Borromean windows of AABC and its parts, in two-Yukawa wells

Particles move in the three-dimensional continuum at zero total momentum, with H = Σkᵢpᵢ² + gΣxᵢⱼ v(rᵢⱼ), p = −i∇ and v(r) = 2 exp(−3r)/r − exp(−r)/r. Here k = ħ²/2m is 1/10 for A, 1 for B and 1 for C, and x is 0.091 for AA, 1 for AB, 1 for AC and 0 for BC. Like particles are bosons. For AAB, AAC, ABC and AABC, numbered as written, bound the critical g above which H has negative spectrum. Which can be bound while none of their parts is?

Bounds are rounded outwards (lower ones down, upper ones up), which can only narrow a proved window. The table's ratios come from the printed bounds, and are also rounded outwards.

Counting nodes at zero energy shows that p² + gv first binds at g₀ ∈ [2.9453, 2.9454]. So a pair binds at g₀(kᵢ + kⱼ)/x, which is in [6.473, 6.474] for AA, [3.239, 3.240] for AB and [3.239, 3.240] for AC.
If the kinetic energy T is at least Σaᵢⱼpᵢⱼ², with each pᵢⱼ conjugate to rᵢⱼ, then H ≥ 0 for g ≤ g₀ min(a/x). The naive shares (kᵢ + kⱼ)/(number of bodies − 1) drop each pair's overall motion, and Hall and Post's (kᵢ + kⱼ)(mᵢ + mⱼ)/Σm do not. Better still, take a simplex with squared edges Dᵢⱼ, put (Dⱼₗ − Dᵢₗ)/2Dᵢⱼ of each spectator's pₗ into pᵢⱼ, match T whenever pᵢ = −pⱼ and the rest vanish, and tune D until a is nearly proportional to x. Shares and their equations are exact rationals, used unrounded, and decimals of a/x are rounded down. In the other direction, a trial state has negative energy above g = ⟨T⟩/⟨−Σxv⟩.

AAB. For AA and AB, the naive a/x = (1.098, 11/20) gives 1.619, and Hall and Post's (2.093, 0.5761) gives 1.696. Edges D₁₂ = 23 and D₁₃ = 38 give p₁₂ = (p₁ − p₂)/2 and p₁₃ = (p₁ − p₃)/2 + (15/76)p₂. Matching needs
a₁₂ + 0.1832 a₁₃ ≈ 0.2
(1/4) a₁₂ + 1.4863 a₁₃ ≈ 1.1
so T ≈ 0.06649 p₁₂² + 0.7289 (p₁₃² + p₂₃²). Now a/x ≥ (0.7306, 0.7288), and nothing binds up to 2.146.

AAC. For AA and AC, the naive a/x = (1.098, 11/20) gives 1.619, and Hall and Post's (2.093, 0.5761) gives 1.696. Edges D₁₂ = 23 and D₁₃ = 38 give p₁₂ = (p₁ − p₂)/2 and p₁₃ = (p₁ − p₃)/2 + (15/76)p₂. Matching needs
a₁₂ + 0.1832 a₁₃ ≈ 0.2
(1/4) a₁₂ + 1.4863 a₁₃ ≈ 1.1
so T ≈ 0.06649 p₁₂² + 0.7289 (p₁₃² + p₂₃²). Now a/x ≥ (0.7306, 0.7288), and nothing binds up to 2.146.

ABC. For AB and AC, the naive a/x = (11/20, 11/20) gives 1.619, and Hall and Post's (1.008, 1.008) gives 2.968. Edges D₁₂ = 32, D₁₃ = 32 and D₂₃ = 61 give p₁₂ = (p₁ − p₂)/2 + (29/64)p₃, p₁₃ = (p₁ − p₃)/2 + (29/64)p₂ and p₂₃ = (p₂ − p₃)/2. Matching needs
a₁₂ + 0.0022 a₁₃ + (1/4) a₂₃ ≈ 1.1
0.0022 a₁₂ + a₁₃ + (1/4) a₂₃ ≈ 1.1
0.9084 a₁₂ + 0.9084 a₁₃ + a₂₃ ≈ 2
so T ≈ 1.095 p₁₂² + 1.095 p₁₃² + 0.01060 p₂₃². Now a/x ≥ (1.094, 1.094), and nothing binds up to 3.222.

AABC. For AA, AB and AC, the naive a/x = (0.7326, 11/30, 11/30) gives 1.079, and Hall and Post's (1.998, 11/20, 11/20) gives 1.619. Edges D₁₂ = 37, D₁₃ = 81, D₁₄ = 81 and D₃₄ = 140 give p₁₂ = (p₁ − p₂)/2, p₁₃ = (p₁ − p₃)/2 + (22/81)p₂ + (59/162)p₄, p₁₄ = (p₁ − p₄)/2 + (22/81)p₂ + (59/162)p₃ and p₃₄ = (p₃ − p₄)/2. Matching needs
a₁₂ + 0.1043 a₁₃ + 0.1043 a₁₄ ≈ 0.2
(1/4) a₁₂ + 1.5954 a₁₃ + 0.0270 a₁₄ + (1/4) a₃₄ ≈ 1.1
(1/4) a₁₂ + 0.0270 a₁₃ + 1.5954 a₁₄ + (1/4) a₃₄ ≈ 1.1
1.4937 a₁₃ + 1.4937 a₁₄ + a₃₄ ≈ 2
so T ≈ 0.06062 p₁₂² + 0.6680 (p₁₃² + p₂₃²) + 0.6680 (p₁₄² + p₂₄²) + 0.004535 p₃₄². Now a/x ≥ (0.6661, 0.6679, 0.6679), and nothing binds up to 1.961.

Sums of correlated Gaussians (their number and time in brackets) give upper bounds. A cluster also has negative spectrum once any part of it does, which gives the better upper bound 3.240 for ABC (from AB). The last column is the critical g relative to the g at which one of the cluster's pairs first binds, so it is at most 1.
cluster | critical g ≥ | ≤, small basis | ≤, large basis | ratio
AAB | 2.146 | 2.587 (8, 0.3 s) | 2.573 (32, 2.2 s) | [0.662, 0.795]
AAC | 2.146 | 2.587 (8, 0.3 s) | 2.573 (32, 2.4 s) | [0.662, 0.795]
ABC | 3.222 | 3.351 (8, 0.2 s) | 3.251 (32, 1.3 s) | [0.994, 1.000]
AABC | 1.961 | 2.421 (10, 0.6 s) | 2.385 (48, 12 s) | [0.605, 0.737]
AAB is bound with no bound part for 2.573 < g ≤ 3.239. AAC is bound with no bound part for 2.573 < g ≤ 3.239. For ABC no window below the pair's 3.239 is proved. AABC has negative spectrum before any pair does, but AAB is only excluded up to 2.146, so which of them binds first is undecided.